Raising a lower bound with dressed operators: 6 electrons in 5 orbitals of the molecule N#C[SeH] with its C–Se bond stretched to 3.75 Å

The molecule CHNSe (SMILES N#C[SeH]), with its C–Se bond stretched from 1.82 to 3.75 Å. Bond lengths in Å: N–C 1.15. We keep 6 electrons in 5 atom-centred combinations of RHF/def2-SVP orbitals, and freeze the other 42. They are 1 = sp(N), 2 = pz(N), 3 = pz(C), 4 = sp(C→Se), 5 = p(Se→C).

Let a_p and b_p remove an up and a down electron from orbital p, and E_pq = a_p†a_q + b_p†b_q. Then H = Σ h_pq E_pq + ½ Σ (pq|rs) (E_pq E_rs − δ_qr E_ps) is defined by these rounded integrals, with h_pq = h_qp and (pq|rs) = (qp|rs) = (rs|pq). Any others are set to zero. That can drop small repulsion integrals, apart from their mean field, which we add to h. With that and the rounding, this H is only a model of the active space. Energies are in millihartree.
h11 = −2675, h22 = −2528, h33 = −2144, h44 = −2215, h55 = −1089, h14 = 31, h15 = −9, h23 = −152, h45 = −12
(11|11) = 761, (11|22) = 655, (11|33) = 320, (11|44) = 260, (11|55) = 111, (22|22) = 746, (22|33) = 383, (22|44) = 303, (22|55) = 120, (33|33) = 627, (33|44) = 545, (33|55) = 156, (44|44) = 632, (44|55) = 183, (55|55) = 412
(12|12) = 89, (13|13) = 4, (23|23) = 8, (24|24) = 3, (34|34) = 78, (45|45) = 2
(11|15) = −2, (11|23) = −21, (11|45) = −3, (22|14) = −4, (22|23) = −11, (22|45) = −5, (33|14) = −3, (33|15) = −3, (33|23) = −7, (33|45) = −6, (44|14) = 3, (44|15) = −2, (44|23) = −17, (44|45) = −6, (55|15) = −2, (55|23) = −2, (55|45) = −7
(12|13) = −11, (12|24) = −7, (12|25) = 5, (12|34) = 8, (12|35) = 2, (13|24) = 2, (13|34) = −8, (24|34) = −11, (25|34) = 2, (34|35) = 2

E₀ is the lowest energy of this finite-basis H for 6 electrons with total spin 0. ⟨H⟩ is linear in the moments γ_pq = ⟨E_pq⟩ and Γ(pq|rs) = ⟨E_pq E_rs⟩ − δ_qr γ_ps, the spin-free one- and two-electron reduced density matrices (RDMs). As H is real, we can take the state to be real, with γ_pq = γ_qp and Γ(pq|rs) = Γ(rs|pq) = Γ(qp|sr). Minimizing ⟨H⟩ over all values of the moments that meet a chosen set of necessary conditions is a semidefinite program, and gives a lower bound (the variational 2-RDM method, or bootstrap).

Our operators are the excitations E_pq, the triplet excitations M_pq = √6 b_p†a_q, the singlet pairs S_pq = b_q a_p + b_p a_q, the triplet pairs T_pq = √6 a_q a_p, the hole pairs S† and T†, and c_p = √2 a_p and c†. The square roots only clear fractions. Averaging a state over all directions of its spin leaves γ and Γ unchanged, so we always do so, for trial states too. Then γ and Γ determine the averages of our operators' products, through ⟨a_p†a_q⟩ = γ_pq/2, ⟨a_p†b_r†b_s a_q⟩ = [2Γ(pq|rs) + Γ(ps|rq)]/6 and ⟨a_p†a_r†a_s a_q⟩ = [Γ(pq|rs) − Γ(ps|rq)]/6, and the same with a and b exchanged.

The N-representability conditions that we impose are:
- Sum rules, two for the number of electrons and one for the total spin: Σ γ_pp = 6, Σ_r Γ(pq|rr) = 5γ_pq and Σ_r Γ(pr|rq) = −γ_pq.
- The square O†O has ⟨O†O⟩ ≥ 0 for every real combination O of the operators in a chosen basis, so that their moment matrix ⟨A†B⟩ is positive semidefinite. It has a block for each type of operator, and the constant 1 counts as type E. Complete blocks give the P (S, T), Q (S†, T†) and G (E, M) conditions.

For a cubic operator O, the three-body terms cancel in the anticommutator {O†, O} = O†O + OO†, which we take as its square. So ⟨{O†, O}⟩ ≥ 0 is one more condition on the same moments (Erdahl). Cubic operators in the basis get blocks of their own, with entries ⟨{A†, B}⟩. The blocks Ec and Ma hold the products E_pq c_r (spin 1/2) and M_pq a_r (spin 3/2), and if complete they give the T2 condition. Sc and Ta hold S_pq c_r (spin 1/2) and T_pq a_r (spin 3/2), and give T1. Not all are independent, as S_pq c_r + S_qr c_p + S_rp c_q = 0.

This H is small enough to diagonalize, so we do that first. To make a trial state, we take the main kets of the exact lowest state, and optimize and round their amplitudes. This trial state, which we don't normalize, gives an upper bound. In its kets, pq creates the singlet pair a_p†b_q† + a_q†b_p†, and pp creates a_p†b_p†.
ψ = 200|11 23 45⟩ + 130|11 33 45⟩ + 123|11 22 45⟩ + 92|11 23 44⟩ + 81|11 22 44⟩ + 54|11 33 44⟩ + 47|15 22 44⟩ + 35|11 25 34⟩ + 35|15 23 44⟩ + 25|11 23 55⟩ + 21|11 33 55⟩ + 14|11 22 55⟩ + 14|15 33 44⟩ − 14|22 33 45⟩ − 11|14 22 55⟩ − 11|14 23 55⟩ − 8|15 22 33⟩ − 7|11 22 33⟩ − 6|14 33 55⟩ − 5|22 33 44⟩ + 3|12 35 44⟩ − 3|22 33 55⟩
Its energy is U ≈ −8634.041. The orbitals hold 1.95, 1.02, 0.99, 1.14 and 0.90 electrons. By the gap we mean U minus the lower bound, and by a gain or loss a rise or fall of the lower bound. We also use E₀ to judge our progress and decide when to stop.

We start with every linear and quadratic operator in the basis. The bound is then −8641.09.

The solver's cost grows with the size of the moment matrix, so here we add dressed operators: fixed combinations of up to 7 terms, each of which takes only one row. To find candidates, we take the matrix that each cubic block would have if it were complete, as 1 − θ times its value at the minimizer plus θ times its value in ψ. We search it for small submatrices with a negative eigenvalue, and round the lowest eigenvectors of the most promising. There are three ways to use each: imposing only its own square, adding it to the basis as one operator, so that it can mix with the others in its block, and adding each of its terms separately. Each way includes the one before. At each step we try each candidate as one operator, and keep the one that gains most. Afterwards we compare the three ways for the winner and a random sample of the others. Choices are made before rounding, and ties or very near ties are broken arbitrarily. Gains, losses and computed bounds follow from the rounded gaps, so a very small gain or loss shows as zero. Moments, matrix entries, weights and other diagnostics are each rounded from unrounded values, so they can disagree in the last digits, or show as zero when small. Numbers are computed in floating point unless they are called proved. Proved bounds are rounded outwards, and the windows between them come from the printed numbers. By the minimizer we mean the optimal moments, taken near their analytic centre if they aren't unique.

The dual solution is a certificate: it writes ⟨H⟩ as the bound plus nonnegative terms, such as weighted squares. A term's slack is its value in ψ, so the slacks add up to the gap and show where the bound, or ψ, falls short. In a tight certificate, an operator's square can therefore have a large weight only if the operator nearly annihilates ψ. A certificate's split into squares isn't unique, so squares that we quote in different places can come from different splits. If a square averages to −v at the minimizer, forcing it up to zero should raise the bound by about kv²/2, where k is its stiffness. A new operator often gains more than that, since it allows other squares too. One extra solve gives the stiffness of every square: 1/k = gᵀ(∇²Φ)⁻¹g, where g is the gradient of that average with respect to the independent moments, and Φ = −μ Σ log det is the interior-point solver's barrier, summed over the blocks and scalar inequalities, at the central path's point with μ = gap/200.

Step 1. The gap is 7.05. We try 14 candidates, and show 5.
Slack in each block or other part of the certificate, leaving out any that rounds to zero: E 3.1, M 1.1, S 1.1, S† 0.8, T† 1.0.
Terms with most slack, taking at most one from each block: the square of E43 + 0.63 E52 − 0.55 E12 − 0.48 E13 + … with weight 38 has 1.2; the square of T45† + 0.5 T15† − 0.07 T23† + 0.06 T14† with weight 31 has 0.9; the square of M45 + 0.69 M32 − 0.48 M33 + 0.37 M15 + … with weight 13 has 0.8.
The off-diagonal moments that lower the minimizer's energy most, relative to ψ, are Γ(34|43) = −0.714 (−0.691 in ψ; coefficient 78 in ⟨H⟩, counting every term with this moment), Γ(34|34) = −0.034 (−0.011 in ψ; coefficient 78 in ⟨H⟩) and Γ(12|12) = −0.045 (−0.033 in ψ; coefficient 89 in ⟨H⟩).
The minimizer has γ44 = 1.173 (1.140 in ψ). For A = S55c4 and B = S44c5,
⟨{A†, A}⟩ = 8 − 4γ44 − 8γ55 + 4Γ(44|55) + 4Γ(55|55) = −0.015
⟨{A†, B}⟩ = 4γ45 − 4Γ(44|45) − 4Γ(45|55) = −0.10, ⟨{B†, B}⟩ = 8 − 8γ44 − 4γ55 + 4Γ(44|44) + 4Γ(44|55) = 0.25
So O = A + 0.3B has ⟨{O†, O}⟩ = −0.053, against 0.0025 in ψ.
θ | O | ⟨{O†, O}⟩ | in ψ | k | kv²/2 | gain from its square | as one operator | as separate terms
0 | E34c3 + 0.7 E24c2 + 0.6 E55c4 − 0.4 E34c2 − 0.3 E24c3 + 0.08 E11c5 | −0.031 | 0.075 | 910 | 0.44 | 0.38 | 0.38 | 0.52
0 | M52a3 + 0.2 M23a4 | −0.049 | 0.034 | 290 | 0.35 | 0.36 | 0.36 | 0.87
0.7 | M44a5 − 0.7 M33a5 − 0.4 M22a5 + 0.3 M54a5 + 0.1 M22a4 + 0.1 M32a4 | −0.15 | 0.009 | 390 | 4.4 | 2.82 | 2.82 | 3.09
0 | M44a5 − 0.7 M33a5 − 0.5 M22a5 + 0.3 M54a5 + 0.1 M22a4 | −0.14 | 0.027 | 300 | 2.9 | 2.06 | 2.06 | 2.76
0 | S55c4 + 0.3 S44c5 | −0.053 | 0.0025 | 280 | 0.39 | 0.62 | 0.62 | 0.68
We keep M44a5 − 0.7 M33a5 − 0.4 M22a5 + 0.3 M54a5 + 0.1 M22a4 + 0.1 M32a4. To see why M33a5 and M22a5 go together, note that (M33a5)†|11 23 45⟩ = −(M22a5)†|11 23 45⟩ and (M33a5)†|11 25 34⟩ = (M22a5)†|11 23 45⟩. In ψ, |11 23 45⟩ and |11 25 34⟩ have amplitudes 200 and 35, so they cancel in the adjoint of M33a5 + 0.82 M22a5. Its square averages to 0.011 in ψ, against 1.7 for M33a5 alone.

Step 2. The gap is 4.23. We try 13 candidates, and show 6.
Terms with most slack: the square of E55 + 0.55 E44 − 0.4 E22 − 1.58 + … with weight 207 has 0.8; the square of S44† + 0.57 S11† + 0.16 S33† + 0.15 S45† + … with weight 75 has 0.5.
Off the diagonal, the energy is lowered most by Γ(34|34) = −0.035 (−0.011 in ψ; coefficient 78 in ⟨H⟩), Γ(34|43) = −0.713 (−0.691 in ψ; coefficient 78 in ⟨H⟩), Γ(12|12) = −0.043 (−0.033 in ψ; coefficient 89 in ⟨H⟩) and Γ(23|44) = 1.069 (1.048 in ψ; coefficient −34 in ⟨H⟩).
The minimizer has Γ(22|44) = 1.24 (1.19 in ψ) and γ23 = 0.896 (0.918 in ψ; coefficient −304 in ⟨H⟩). For A = M24a5 and B = M34a5,
⟨{A†, A}⟩ = 3γ22 − 2Γ(22|44) − 2Γ(22|55) − Γ(24|42) − Γ(25|52) + Γ(44|55) − Γ(45|54) = 0.045
⟨{A†, B}⟩ = 3γ23 − 2Γ(23|44) − 2Γ(23|55) − Γ(24|43) − Γ(25|53) = −0.128, ⟨{B†, B}⟩ = 3γ33 − 2Γ(33|44) − 2Γ(33|55) − Γ(34|43) − Γ(35|53) + Γ(44|55) − Γ(45|54) = 0.15
So O = A + 0.7B has ⟨{O†, O}⟩ = −0.061, against 0.0073 in ψ.
θ | O | ⟨{O†, O}⟩ | in ψ | k | kv²/2 | gain from its square | as one operator | as separate terms
0 | M24a5 + 0.7 M34a5 + 0.6 M42a5 + 0.4 M43a5 + 0.1 M53a5 | −0.13 | 0.014 | 99 | 0.84 | 1.04 | 1.04 | 1.07
0 | M24a5 + 0.7 M34a5 | −0.061 | 0.0073 | 240 | 0.45 | 0.51 | 0.51 | 0.53
0.7 | M24a5 + 0.8 M34a5 + 0.4 M42a5 + 0.3 M43a5 + 0.1 M53a5 + 0.07 M31a5 | −0.12 | 0.011 | 110 | 0.79 | 0.96 | 0.96 | 1.11
0.7 | M24a5 + 0.8 M34a5 + 0.1 M31a5 | −0.070 | 0.0059 | 200 | 0.49 | 0.58 | 0.58 | 0.58
0.7 | S55c4 − 0.2 S22c5 + 0.1 S33c5 + 0.06 S45c1 − 0.05 S35c2 | −0.071 | 0.010 | 120 | 0.30 | 0.36 | 0.36 | 0.96
0 | S55c4 + 0.1 S45c1 | −0.028 | 0.0075 | 630 | 0.25 | 0.43 | 0.43 | 0.58
We keep M24a5 + 0.7 M34a5 + 0.6 M42a5 + 0.4 M43a5 + 0.1 M53a5.

Step 3. The gap is 3.19. We try 14 candidates, and show 4.
θ | O | ⟨{O†, O}⟩ | in ψ | k | kv²/2 | gain from its square | as one operator | as separate terms
0 | M44a5 − 0.8 M22a4 − 0.7 M33a4 + 0.3 M11a4 − 0.3 M33a5 | −0.043 | 0.031 | 98 | 0.09 | 0.11 | 0.11 | 0.26
0.7 | M33a5 − M44a5 + 0.6 M22a5 − 0.5 M41a5 − 0.4 M14a5 + 0.2 M23a4 + 0.1 M33a4 | −0.090 | 0.0073 | 71 | 0.29 | 0.31 | 0.38 | 0.60
0 | M52a3 + 0.8 M42a3 − 0.4 M12a3 − 0.1 M31a3 − 0.1 M33a4 | −0.033 | 0.027 | 140 | 0.08 | 0.09 | 0.10 | 0.32
0 | S34c2 + 0.7 S25c3 + 0.6 S55c4 − 0.5 S24c3 − 0.5 S35c2 | −0.062 | 0.033 | 35 | 0.07 | 0.08 | 0.08 | 0.10
We keep M33a5 − M44a5 + 0.6 M22a5 − 0.5 M41a5 − 0.4 M14a5 + 0.2 M23a4 + 0.1 M33a4.

Step 4. The gap is 2.812. We try 16 candidates, and show 4.
Slack by part: E 1.25, M 0.23, S 0.22, S† 0.50, T† 0.26, Ma 0.35.
θ | O | ⟨{O†, O}⟩ | in ψ | k | kv²/2 | gain from its square | as one operator | as separate terms
0 | M22a4 + 0.8 M33a4 + 0.6 M23a4 + 0.5 M32a4 + 0.2 M54a5 | −0.043 | 0.021 | 30 | 0.028 | 0.027 | 0.040 | 0.110
0 | S25c3 + 0.9 S55c4 − 0.6 S35c2 − 0.5 S33c5 + 0.4 S22c5 + 0.3 S44c5 | −0.10 | 0.028 | 15 | 0.075 | 0.060 | 0.060 | 0.169
0.7 | S55c4 + 0.3 S25c3 + 0.3 S44c5 − 0.2 S35c2 | −0.023 | 0.0030 | 210 | 0.056 | 0.059 | 0.059 | 0.067
0 | S33c2 − 0.5 S44c2 + 0.5 S44c3 − 0.2 S14c3 − 0.2 S35c4 | −0.041 | 0.036 | 150 | 0.13 | 0.121 | 0.121 | 0.132
We keep S33c2 − 0.5 S44c2 + 0.5 S44c3 − 0.2 S14c3 − 0.2 S35c4.

Step 5. The gap is 2.691. We try 12 candidates, and show 5.
Off the diagonal, the energy is lowered most by Γ(12|12) = −0.042 (−0.033 in ψ; coefficient 89 in ⟨H⟩), γ14 = −0.178 (−0.170 in ψ; coefficient 62 in ⟨H⟩) and Γ(34|34) = −0.017 (−0.011 in ψ; coefficient 78 in ⟨H⟩).
The minimizer has γ44 = 1.155 (1.140 in ψ) and Γ(24|42) = −0.451 (−0.421 in ψ; coefficient 3 in ⟨H⟩). For A = S34c2, B = S24c3, C = S22c4 and D = S33c4,
⟨{A†, A}⟩ = 4 − 2γ22 − 2γ33 − 2γ44 + Γ(22|33) + Γ(22|44) + 2Γ(33|44) + 2Γ(34|43) = 0.403
⟨{A†, B}⟩ = −2 + γ22 + γ33 + γ44 − Γ(22|44) + Γ(23|32) − Γ(24|42) − Γ(33|44) − Γ(34|43) = 0.617, ⟨{B†, B}⟩ = 4 − 2γ22 − 2γ33 − 2γ44 + Γ(22|33) + 2Γ(22|44) + 2Γ(24|42) + Γ(33|44) = 0.981
⟨{A†, C}⟩ = 2γ23 − 2Γ(22|23) − 2Γ(23|44) − 2Γ(24|43) = −0.186, ⟨{B†, C}⟩ = 2γ23 − 2Γ(22|23) + 2Γ(24|43) = −0.139, ⟨{C†, C}⟩ = 8 − 8γ22 − 4γ44 + 4Γ(22|22) + 4Γ(22|44) = 1.50
⟨{A†, D}⟩ = 2γ23 − 2Γ(23|33) + 2Γ(24|43) = −0.090, ⟨{B†, D}⟩ = 2γ23 − 2Γ(23|33) − 2Γ(23|44) − 2Γ(24|43) = −0.136, ⟨{C†, D}⟩ = 4Γ(23|23) = 1.253, ⟨{D†, D}⟩ = 8 − 8γ33 − 4γ44 + 4Γ(33|33) + 4Γ(33|44) = 1.15
So O = A − 0.6B + 0.5C − 0.5D has ⟨{O†, O}⟩ = −0.042, against 0.021 in ψ.
θ | O | ⟨{O†, O}⟩ | in ψ | k | kv²/2 | gain from its square | as one operator | as separate terms
0 | M24a5 + 0.6 M34a5 − 0.5 M22a3 + 0.3 M21a4 + 0.25 M31a4 + 0.2 M12a4 + 0.2 M13a4 | −0.036 | 0.016 | 120 | 0.078 | 0.065 | 0.129 | 0.201
0.7 | M44a5 − 0.8 M33a5 − 0.5 M22a5 + 0.5 M23a5 + 0.5 M32a5 + 0.1 M32a4 + 0.06 M41a4 | −0.063 | 0.0048 | 32 | 0.064 | 0.054 | 0.081 | 0.202
0.7 | M44a5 + 0.4 M23a5 + 0.4 M32a5 − 0.2 M33a5 + 0.07 M41a4 | −0.029 | 0.0057 | 120 | 0.050 | 0.045 | 0.078 | 0.140
0.7 | S55c4 − 0.5 S55c1 + 0.2 S25c3 − 0.16 S35c2 − 0.1 S15c4 + 0.1 S45c1 − 0.03 S22c5 | −0.033 | 0.0033 | 290 | 0.16 | 0.145 | 0.145 | 0.234
0 | S34c2 − 0.6 S24c3 + 0.5 S22c4 − 0.5 S33c4 | −0.042 | 0.021 | 36 | 0.032 | 0.031 | 0.031 | 0.038
We keep S55c4 − 0.5 S55c1 + 0.2 S25c3 − 0.16 S35c2 − 0.1 S15c4 + 0.1 S45c1 − 0.03 S22c5. Note that S55c1|11 23 55⟩ = S45c1|11 23 45⟩. These kets have amplitudes 25 and 200 in ψ, so they cancel in S55c1 − 0.12 S45c1. Its square averages to 0.012 in ψ, against 0.077 for S55c1 alone.

Step 6. The gap is 2.546. We try 14 candidates, and show 6.
Terms with most slack: the square of E33 + 0.9 E44 + 0.69 E55 − 2.02 + … with weight 126 has 0.6; the square of T15† + 0.36 T45† − 0.08 T14† + 0.07 T23† with weight 30 has 0.21; the square of S23 − 0.78 S33 − 0.64 S22 − 0.19 S44 + … with weight 29 has 0.19.
The minimizer has γ44 = 1.152 (1.140 in ψ) and Γ(44|45) = 0.443 (0.433 in ψ; coefficient −12 in ⟨H⟩). For A = S55c4, B = S33c4, C = S44c5 and D = S22c4,
⟨{A†, A}⟩ = 8 − 4γ44 − 8γ55 + 4Γ(44|55) + 4Γ(55|55) = 0.013
⟨{A†, B}⟩ = 4Γ(35|35) = 0.020, ⟨{B†, B}⟩ = 8 − 8γ33 − 4γ44 + 4Γ(33|33) + 4Γ(33|44) = 1.15
⟨{A†, C}⟩ = 4γ45 − 4Γ(44|45) − 4Γ(45|55) = −0.059, ⟨{B†, C}⟩ = −4Γ(34|35) = 0.105, ⟨{C†, C}⟩ = 8 − 8γ44 − 4γ55 + 4Γ(44|44) + 4Γ(44|55) = 0.18
⟨{A†, D}⟩ = 4Γ(25|25) = −0.015, ⟨{B†, D}⟩ = 4Γ(23|23) = 1.254, ⟨{C†, D}⟩ = −4Γ(24|25) = 0.030, ⟨{D†, D}⟩ = 8 − 8γ22 − 4γ44 + 4Γ(22|22) + 4Γ(22|44) = 1.49
So O = A − 0.5B + 0.5C + 0.4D has ⟨{O†, O}⟩ = −0.049, against 0.031 in ψ.
θ | O | ⟨{O†, O}⟩ | in ψ | k | kv²/2 | gain from its square | as one operator | as separate terms
0 | E52c3 − 0.6 E53c2 − 0.5 E24c3 − 0.5 E34c2 − 0.3 E23c4 − 0.2 E32c4 + 0.1 E42c2 | −0.018 | 0.040 | 48 | 0.008 | 0.007 | 0.007 | 0.008
0 | M42a3 − 0.6 M32a5 − 0.5 M23a5 − 0.1 M31a2 | −0.040 | 0.024 | 49 | 0.039 | 0.022 | 0.056 | 0.213
0.7 | M44a5 − 0.7 M33a5 + 0.56 M23a5 + 0.55 M32a5 − 0.4 M22a5 + 0.1 M32a4 + 0.06 M41a4 | −0.079 | 0.0048 | 33 | 0.10 | 0.080 | 0.108 | 0.185
0.7 | M44a5 + 0.4 M23a5 + 0.4 M32a5 − 0.2 M33a5 + 0.06 M41a4 | −0.038 | 0.0055 | 130 | 0.094 | 0.074 | 0.105 | 0.137
0 | S55c4 − 0.5 S33c4 + 0.5 S44c5 + 0.4 S22c4 | −0.049 | 0.031 | 38 | 0.046 | 0.021 | 0.040 | 0.063
0 | S55c4 − 0.5 S33c4 + 0.4 S22c4 + 0.4 S44c5 − 0.1 S33c5 | −0.056 | 0.030 | 34 | 0.053 | 0.026 | 0.052 | 0.082
We keep M44a5 − 0.7 M33a5 + 0.56 M23a5 + 0.55 M32a5 − 0.4 M22a5 + 0.1 M32a4 + 0.06 M41a4. Note that (M32a5)†|11 33 45⟩ = −(M23a5)†|11 22 45⟩. These kets have amplitudes 130 and 123 in ψ, so they cancel in the adjoint of M32a5 + 1.1 M23a5. Its square averages to 0.11 in ψ, against 0.94 for M32a5 alone.

Step 7. The gap is 2.438. We try 12 candidates, and show 6.
The minimizer has Γ(22|44) = 1.211 (1.192 in ψ) and Γ(23|32) = 0.638 (0.631 in ψ; coefficient 8 in ⟨H⟩). For A = M22a4, B = M52a3, C = M33a4 and D = M42a3,
⟨{A†, A}⟩ = 3γ22 − 3Γ(22|22) − Γ(22|44) − 2Γ(24|42) = 1.667
⟨{A†, B}⟩ = −Γ(24|35) − 2Γ(25|34) = −0.0363, ⟨{B†, B}⟩ = 3γ55 + Γ(22|33) − 2Γ(22|55) − Γ(23|32) − Γ(25|52) − 2Γ(33|55) − Γ(35|53) = 0.003
⟨{A†, C}⟩ = −Γ(22|33) − 2Γ(23|32) = −1.949, ⟨{B†, C}⟩ = 2Γ(24|35) + Γ(25|34) = 0.033, ⟨{C†, C}⟩ = 3γ33 − 3Γ(33|33) − Γ(33|44) − 2Γ(34|43) = 2.279
⟨{A†, D}⟩ = −3Γ(24|34) = −0.062, ⟨{B†, D}⟩ = 3γ45 − 2Γ(22|45) − Γ(24|52) − 2Γ(33|45) − Γ(34|53) = −0.003, ⟨{C†, D}⟩ = 3Γ(24|34) = 0.062, ⟨{D†, D}⟩ = 3γ44 + Γ(22|33) − 2Γ(22|44) − Γ(23|32) − Γ(24|42) − 2Γ(33|44) − Γ(34|43) = 0.013
So O = A + B + 0.8C + 0.7D has ⟨{O†, O}⟩ = −0.025, against 0.012 in ψ.
θ | O | ⟨{O†, O}⟩ | in ψ | k | kv²/2 | gain from its square | as one operator | as separate terms
0 | E52c3 − 0.55 E53c2 + 0.5 E13c3 + 0.3 E12c3 + 0.15 E43c3 | −0.0056 | 0.021 | 76 | 0.001 | 0.001 | 0.001 | 0.001
0 | M42a3 − 0.6 M23a5 − 0.6 M32a5 + 0.4 M14a5 − 0.3 M31a2 − 0.2 M21a3 + 0.1 M22a4 | −0.040 | 0.015 | 30 | 0.024 | 0.016 | 0.081 | 0.152
0.7 | M22a4 + 0.8 M33a4 + 0.8 M42a3 + 0.8 M52a3 − 0.1 M23a4 − 0.1 M23a5 − 0.1 M32a4 | −0.031 | 0.0075 | 100 | 0.048 | 0.048 | 0.088 | 0.177
0 | M22a4 + M52a3 + 0.8 M33a4 + 0.7 M42a3 | −0.025 | 0.012 | 96 | 0.030 | 0.031 | 0.072 | 0.101
0 | M52a3 + 0.7 M22a4 + 0.6 M33a4 + 0.6 M42a3 − 0.1 M32a4 | −0.020 | 0.018 | 140 | 0.028 | 0.028 | 0.062 | 0.118
0.7 | S33c2 + 0.3 S44c3 − 0.16 S44c2 + 0.12 S11c3 − 0.1 S55c3 − 0.08 S11c2 − 0.04 S14c3 | −0.020 | 0.0038 | 770 | 0.15 | 0.141 | 0.143 | 0.193
We keep S33c2 + 0.3 S44c3 − 0.16 S44c2 + 0.12 S11c3 − 0.1 S55c3 − 0.08 S11c2 − 0.04 S14c3.

Step 8. The gap is 2.295. We try 11 candidates, and show 4.
The minimizer has Γ(22|44) = 1.213 (1.192 in ψ) and Γ(25|52) = −0.577 (−0.594 in ψ; coefficient 0 in ⟨H⟩). For A = M24a5 and B = M34a5,
⟨{A†, A}⟩ = 3γ22 − 2Γ(22|44) − 2Γ(22|55) − Γ(24|42) − Γ(25|52) + Γ(44|55) − Γ(45|54) = 0.0402
⟨{A†, B}⟩ = 3γ23 − 2Γ(23|44) − 2Γ(23|55) − Γ(24|43) − Γ(25|53) = −0.0746, ⟨{B†, B}⟩ = 3γ33 − 2Γ(33|44) − 2Γ(33|55) − Γ(34|43) − Γ(35|53) + Γ(44|55) − Γ(45|54) = 0.121
So O = A + 0.6B has ⟨{O†, O}⟩ = −0.0058, against 0.0059 in ψ.
θ | O | ⟨{O†, O}⟩ | in ψ | k | kv²/2 | gain from its square | as one operator | as separate terms
0 | M52a3 − 0.4 M23a4 − 0.4 M32a4 + 0.3 M32a5 + 0.2 M23a5 + 0.1 M31a2 + 0.08 M33a5 | −0.027 | 0.023 | 35 | 0.013 | 0.007 | 0.018 | 0.136
0.7 | M14a5 − M23a5 − M32a5 + M41a5 + 0.9 M42a3 + 0.1 M22a4 + 0.1 M51a5 | −0.089 | 0.016 | 10 | 0.040 | 0.024 | 0.099 | 0.129
0 | M24a5 + 0.6 M34a5 | −0.0058 | 0.0059 | 760 | 0.013 | 0.013 | 0.107 | 0.120
0 | S55c4 − 0.3 S33c4 − 0.3 S33c5 + 0.3 S44c5 + 0.2 S22c4 + 0.2 S22c5 − 0.2 S34c2 | −0.044 | 0.018 | 25 | 0.024 | 0.013 | 0.024 | 0.050
We keep M24a5 + 0.6 M34a5.

Step 9. The gap is 2.188. We try 10 candidates, and show 4.
The minimizer has Γ(15|51) = −0.796 (−0.817 in ψ; coefficient 0 in ⟨H⟩) and γ11 = 1.943 (1.954 in ψ). For A = M11a5 and B = M51a5,
⟨{A†, A}⟩ = 3γ11 − 3Γ(11|11) − Γ(11|55) − 2Γ(15|51) = 0.0088
⟨{A†, B}⟩ = 3γ15 − 3Γ(11|15) − 3Γ(15|55) = −0.175, ⟨{B†, B}⟩ = 3γ55 − Γ(11|55) − 2Γ(15|51) − 3Γ(55|55) = 2.48
So O = A + 0.07B has ⟨{O†, O}⟩ = −0.0035, against 0.0012 in ψ.
θ | O | ⟨{O†, O}⟩ | in ψ | k | kv²/2 | gain from its square | as one operator | as separate terms
0 | M14a5 + M41a5 − 0.8 M23a5 − 0.8 M32a5 + 0.7 M42a3 + 0.1 M22a4 + 0.1 M51a5 | −0.064 | 0.016 | 19 | 0.039 | 0.025 | 0.094 | 0.131
0 | M41a5 + 0.9 M14a5 − 0.7 M32a5 − 0.6 M23a5 + 0.6 M42a3 + 0.1 M51a5 | −0.041 | 0.023 | 36 | 0.030 | 0.019 | 0.093 | 0.115
0 | M11a5 + 0.07 M51a5 | −0.0035 | 0.0012 | 2500 | 0.015 | 0.017 | 0.045 | 0.046
0 | S55c4 − 0.3 S33c4 + 0.3 S44c5 + 0.25 S22c4 − 0.1 S33c5 | −0.014 | 0.015 | 42 | 0.004 | 0.003 | 0.016 | 0.026
We keep M14a5 + M41a5 − 0.8 M23a5 − 0.8 M32a5 + 0.7 M42a3 + 0.1 M22a4 + 0.1 M51a5. Note that M41a5|11 23 55⟩ = −M51a5|11 23 45⟩. These kets have amplitudes 25 and 200 in ψ, so they cancel in M41a5 + 0.12 M51a5. Its square averages to 0.034 in ψ, against 0.079 for M41a5 alone.

Step 10. The gap is 2.094. We try 10 candidates, and show 4.
Slack by part: E 0.91, M 0.12, S 0.18, S† 0.37, T† 0.22, Ma 0.19, Sc 0.10.
The minimizer has Γ(24|25) = −0.023 (−0.008 in ψ; coefficient 0 in ⟨H⟩) and Γ(25|52) = −0.578 (−0.594 in ψ; coefficient 0 in ⟨H⟩). For A = M52a3, B = M14a5, C = M23a4 and D = M32a4,
⟨{A†, A}⟩ = 3γ55 + Γ(22|33) − 2Γ(22|55) − Γ(23|32) − Γ(25|52) − 2Γ(33|55) − Γ(35|53) = 0.0078
⟨{A†, B}⟩ = 0, ⟨{B†, B}⟩ = 3γ11 − 2Γ(11|44) − 2Γ(11|55) − Γ(14|41) − Γ(15|51) + Γ(44|55) − Γ(45|54) = 0.016
⟨{A†, C}⟩ = 3Γ(24|25) = −0.0677, ⟨{B†, C}⟩ = 2Γ(12|35) + Γ(15|32) = −0.004, ⟨{C†, C}⟩ = 3γ22 − 2Γ(22|33) − 2Γ(22|44) − Γ(23|32) − Γ(24|42) + Γ(33|44) − Γ(34|43) = 0.865
⟨{A†, D}⟩ = −3Γ(34|35) = 0.047, ⟨{B†, D}⟩ = 2Γ(13|25) + Γ(15|23) = −0.019, ⟨{C†, D}⟩ = −3Γ(23|23) = −0.942, ⟨{D†, D}⟩ = 3γ33 − 2Γ(22|33) + Γ(22|44) − Γ(23|32) − Γ(24|42) − 2Γ(33|44) − Γ(34|43) = 1.121
So O = A + 0.4B + 0.4C + 0.3D has ⟨{O†, O}⟩ = −0.0082, against 0.019 in ψ.
θ | O | ⟨{O†, O}⟩ | in ψ | k | kv²/2 | gain from its square | as one operator | as separate terms
0 | M52a3 + 0.4 M14a5 + 0.4 M23a4 + 0.3 M32a4 | −0.0082 | 0.019 | 110 | 0.004 | 0.003 | 0.025 | 0.069
0 | M11a5 − 0.6 M41a5 − 0.4 M31a2 + 0.4 M52a3 − 0.3 M21a3 | −0.015 | 0.022 | 270 | 0.030 | 0.024 | 0.029 | 0.106
0 | S55c4 + 0.5 S13c2 + 0.4 S22c1 − 0.4 S22c5 + 0.33 S33c5 + 0.3 S44c5 − 0.1 S22c4 | −0.022 | 0.023 | 37 | 0.009 | 0.007 | 0.033 | 0.055
0.7 | S55c4 + 0.3 S44c5 + 0.2 S13c2 − 0.2 S22c5 + 0.18 S33c5 + 0.15 S22c1 − 0.03 S22c4 | −0.013 | 0.0029 | 130 | 0.011 | 0.010 | 0.031 | 0.055
We keep S55c4 + 0.5 S13c2 + 0.4 S22c1 − 0.4 S22c5 + 0.33 S33c5 + 0.3 S44c5 − 0.1 S22c4. Note that (S22c5)†|11 33 45⟩ = (S33c5)†|11 22 45⟩. These kets have amplitudes 130 and 123 in ψ, so they cancel in the adjoint of S22c5 − 1.1 S33c5. Its square averages to 0.16 in ψ, against 1.3 for S22c5 alone.

Step 11. The gap is 2.061. We try 8 candidates, and show 4.
The minimizer has Γ(24|53) = −0.238 (−0.259 in ψ; coefficient 0 in ⟨H⟩) and Γ(23|33) = 0.444 (0.450 in ψ; coefficient −14 in ⟨H⟩). For A = M32a3, B = M22a3, C = M53a4 and D = M42a4,
⟨{A†, A}⟩ = 3γ33 − Γ(22|33) − 2Γ(23|32) − 3Γ(33|33) = 0.0446
⟨{A†, B}⟩ = 3γ23 − 3Γ(22|23) − 3Γ(23|33) = 0.0112, ⟨{B†, B}⟩ = 3γ22 − 3Γ(22|22) − Γ(22|33) − 2Γ(23|32) = 0.053
⟨{A†, C}⟩ = Γ(23|54) + 2Γ(24|53) = −0.0436, ⟨{B†, C}⟩ = Γ(22|45) + 2Γ(24|52) = −0.056, ⟨{C†, C}⟩ = 3γ55 + Γ(33|44) − 2Γ(33|55) − Γ(34|43) − Γ(35|53) − 2Γ(44|55) − Γ(45|54) = 0.346
⟨{A†, D}⟩ = −Γ(33|44) − 2Γ(34|43) = 0.268, ⟨{B†, D}⟩ = −Γ(23|44) − 2Γ(24|43) = 0.000, ⟨{C†, D}⟩ = −2Γ(23|54) − Γ(24|53) = −0.627, ⟨{D†, D}⟩ = 3γ44 − Γ(22|44) − 2Γ(24|42) − 3Γ(44|44) = 2.17
So O = A − 0.5B − 0.4C − 0.23D has ⟨{O†, O}⟩ = −0.0094, against 0.016 in ψ.
θ | O | ⟨{O†, O}⟩ | in ψ | k | kv²/2 | gain from its square | as one operator | as separate terms
0 | M11a5 − 0.8 M41a5 − 0.5 M31a2 + 0.5 M42a3 − 0.4 M21a3 + 0.2 M54a5 + 0.1 M22a4 | −0.025 | 0.019 | 170 | 0.053 | 0.041 | 0.044 | 0.122
0 | M32a3 − 0.5 M22a3 − 0.4 M53a4 − 0.23 M42a4 | −0.0094 | 0.016 | 270 | 0.012 | 0.009 | 0.012 | 0.027
0 | M41a5 + 0.4 M31a2 − 0.4 M42a3 + 0.37 M21a3 + 0.26 M51a4 | −0.011 | 0.023 | 120 | 0.007 | 0.005 | 0.027 | 0.085
0 | S44c3 − S55c3 − 0.6 S44c2 − 0.4 S24c5 + 0.2 S15c3 + 0.2 S25c1 − 0.2 S45c3 | −0.041 | 0.010 | 57 | 0.048 | 0.039 | 0.095 | 0.122
We keep S44c3 − S55c3 − 0.6 S44c2 − 0.4 S24c5 + 0.2 S15c3 + 0.2 S25c1 − 0.2 S45c3.

Step 12. The gap is 1.966. We try 9 candidates, and show 4.
Off the diagonal, the energy is lowered most by Γ(12|12) = −0.040 (−0.033 in ψ; coefficient 89 in ⟨H⟩), Γ(34|34) = −0.016 (−0.011 in ψ; coefficient 78 in ⟨H⟩), γ14 = −0.175 (−0.170 in ψ; coefficient 62 in ⟨H⟩) and Γ(23|44) = 1.056 (1.048 in ψ; coefficient −34 in ⟨H⟩).
The minimizer has Γ(22|33) = 0.671 (0.677 in ψ) and Γ(23|33) = 0.444 (0.450 in ψ; coefficient −14 in ⟨H⟩). For A = S22c3, B = S33c2, C = S11c2 and D = S11c3,
⟨{A†, A}⟩ = 8 − 8γ22 − 4γ33 + 4Γ(22|22) + 4Γ(22|33) = 0.0221
⟨{A†, B}⟩ = 4γ23 − 4Γ(22|23) − 4Γ(23|33) = 0.0144, ⟨{B†, B}⟩ = 8 − 4γ22 − 8γ33 + 4Γ(22|33) + 4Γ(33|33) = 0.034
⟨{A†, C}⟩ = −4Γ(12|13) = −0.231, ⟨{B†, C}⟩ = 4Γ(13|13) = −0.161, ⟨{C†, C}⟩ = 8 − 8γ11 − 4γ22 + 4Γ(11|11) + 4Γ(11|22) = 3.77
⟨{A†, D}⟩ = 4Γ(12|12) = −0.161, ⟨{B†, D}⟩ = −4Γ(12|13) = −0.231, ⟨{C†, D}⟩ = −4γ23 + 4Γ(11|23) = 3.503, ⟨{D†, D}⟩ = 8 − 8γ11 − 4γ33 + 4Γ(11|11) + 4Γ(11|33) = 3.78
So O = A − 0.6B + 0.22C − 0.2D has ⟨{O†, O}⟩ = −0.0077, against 0.015 in ψ.
θ | O | ⟨{O†, O}⟩ | in ψ | k | kv²/2 | gain from its square | as one operator | as separate terms
0 | M52a3 + 0.4 M31a2 − 0.4 M31a3 + 0.4 M41a5 − 0.2 M21a3 − 0.1 M33a4 − 0.04 M22a5 | −0.012 | 0.017 | 420 | 0.030 | 0.034 | 0.046 | 0.157
0.7 | S22c3 − 0.15 S14c2 + 0.15 S55c2 + 0.12 S11c2 + 0.1 S55c3 − 0.09 S11c3 + 0.09 S14c3 | −0.012 | 0.0040 | 610 | 0.044 | 0.046 | 0.163 | 0.217
0 | S22c3 − 0.6 S33c2 + 0.2 S11c2 − 0.2 S11c3 + 0.1 S55c2 | −0.0095 | 0.019 | 310 | 0.014 | 0.016 | 0.067 | 0.094
0 | S22c3 − 0.6 S33c2 + 0.22 S11c2 − 0.2 S11c3 | −0.0077 | 0.015 | 420 | 0.012 | 0.015 | 0.066 | 0.085
We keep S22c3 − 0.15 S14c2 + 0.15 S55c2 + 0.12 S11c2 + 0.1 S55c3 − 0.09 S11c3 + 0.09 S14c3.

Step 13. The gap is 1.803. We try 12 candidates, and show 4.
θ | O | ⟨{O†, O}⟩ | in ψ | k | kv²/2 | gain from its square | as one operator | as separate terms
0 | E52c3 − 0.52 E53c2 + 0.5 E13c3 + 0.3 E12c3 + 0.16 E43c3 | −0.0043 | 0.019 | 150 | 0.001 | 0.001 | 0.001 | 0.002
0 | M11a5 − 0.3 M11a4 | −0.0040 | 0.0010 | 2400 | 0.019 | 0.017 | 0.093 | 0.101
0.7 | M22a3 − 0.92 M52a4 − 0.4 M43a4 + 0.23 M51a3 − 0.22 M42a4 + 0.09 M41a3 + 0.04 M12a4 | −0.011 | 0.0031 | 160 | 0.010 | 0.008 | 0.014 | 0.016
0.7 | S55c4 + 0.1 S44c5 + 0.04 S45c1 − 0.03 S22c5 − 0.03 S35c2 − 0.02 S33c4 | −0.0031 | 0.00068 | 1200 | 0.006 | 0.005 | 0.016 | 0.023
We keep M11a5 − 0.3 M11a4.

Step 14. The gap is 1.710. We try 10 candidates, and show 4.
Terms with most slack: the square of E33 + 0.83 E44 + 0.51 E23 − 1.93 + … with weight 168 has 0.48; the square of S23 − 0.8 S33 − 0.62 S22 − 0.14 S55 + … with weight 34 has 0.18; the square of S11† + 0.31 S44† − 0.3 S55† + 0.26 S23† + … with weight 59 has 0.12.
θ | O | ⟨{O†, O}⟩ | in ψ | k | kv²/2 | gain from its square | as one operator | as separate terms
0 | M11a5 + 0.13 M51a4 | −0.0016 | 0.0011 | 2900 | 0.004 | 0.004 | 0.020 | 0.026
0 | S55c1 − 0.7 S55c4 − 0.2 S45c1 + 0.15 S33c5 − 0.1 S22c5 + 0.06 S11c5 | −0.012 | 0.013 | 220 | 0.016 | 0.017 | 0.028 | 0.053
0 | S55c4 − 0.8 S55c1 + 0.2 S45c1 − 0.05 S11c5 − 0.04 S22c5 | −0.0089 | 0.0073 | 500 | 0.020 | 0.019 | 0.027 | 0.051
0 | S55c1 − 0.7 S55c4 + 0.34 S15c4 − 0.2 S22c5 + 0.2 S33c5 | −0.0076 | 0.015 | 160 | 0.005 | 0.006 | 0.014 | 0.036
We keep S55c1 − 0.7 S55c4 − 0.2 S45c1 + 0.15 S33c5 − 0.1 S22c5 + 0.06 S11c5.

Step 15. The gap is 1.682. We try 10 candidates, and show 4.
θ | O | ⟨{O†, O}⟩ | in ψ | k | kv²/2 | gain from its square | as one operator | as separate terms
0 | M52a4 − 0.9 M22a3 − 0.5 M53a5 + 0.3 M11a3 − 0.3 M51a3 − 0.2 M52a5 + 0.1 M43a5 | −0.017 | 0.016 | 61 | 0.009 | 0.006 | 0.007 | 0.013
0.7 | M22a3 − M52a4 − 0.26 M43a4 + 0.25 M51a3 − 0.23 M42a4 + 0.2 M53a5 + 0.07 M41a3 | −0.018 | 0.0037 | 84 | 0.014 | 0.009 | 0.011 | 0.013
0 | M11a4 − M54a5 − 0.5 M14a5 − 0.22 M22a4 + 0.1 M23a5 | −0.0032 | 0.014 | 180 | 0.001 | 0.001 | 0.025 | 0.041
0 | S55c4 − 0.2 S55c1 + 0.14 S44c1 − 0.04 S22c5 − 0.03 S11c4 − 0.03 S35c2 + 0.02 S45c1 | −0.0036 | 0.0012 | 2100 | 0.014 | 0.012 | 0.031 | 0.049
We keep S55c4 − 0.2 S55c1 + 0.14 S44c1 − 0.04 S22c5 − 0.03 S11c4 − 0.03 S35c2 + 0.02 S45c1.

With 15 dressed operators, the bound is −8635.692 and the gap is 1.651. We stop here to keep the program small. The operators' squares alone would leave a gap of 2.323, and their separate terms (52 operators) would leave 1.415.
For comparison, a greedy search with up to 15 plain operators, which also adds many operators at once and prunes them, picks these, with the gap after each: S24c3, S25c3 and S34c2 → 5.07; S33c5 → 4.34; S44c5 and S55c4 → 3.39; S22c4 → 3.12; S15c4 → 2.963; S33c4 → 2.860; S13c2, S22c1, S22c5, S35c2 and S55c1 → 2.465; S44c1 → 2.335.

Completing every cubic block would leave a gap of 0.324.

The sum-of-squares certificate for the conditions that we chose, rounded to rational numbers and verified in exact arithmetic, proves E₀ ≥ −8635.693. These are some of its main squares:
weight | operator | slack
172 | E33 + 0.81 E44 + 0.49 E23 − 1.85 + … | 0.48
89 | S44† + 0.26 S33† + 0.2 S45† + 0.14 S23† + … | 0.02
46 | E55 − 0.61 E22 + 0.36 E14 − 0.48 + … | 0.14
31 | S23 − 0.79 S33 − 0.63 S22 − 0.14 S55 + … | 0.17
20 | S55† + 0.44 S45† + 0.43 S15† − 0.18 S33† + … | 0.09
5.5 | M23 − 0.8 M32 + 0.64 M33 − 0.63 M15 + … | 0.09
The operator S33† + S23† puts an electron into the bonding combination of pz(C) and pz(N), φ3 + φ2 (where φ_p is orbital p), which already holds 1.92 electrons. So its square averages to only 0.13 in ψ, against 0.69 for S33† alone.

With the trial state, we have proved −8635.693 ≤ E₀ ≤ −8634.041, a window of 1.652. Our earlier diagonalization gave E₀ ≈ −8634.187, so the lower bound is off by 1.506 and the upper by 0.146.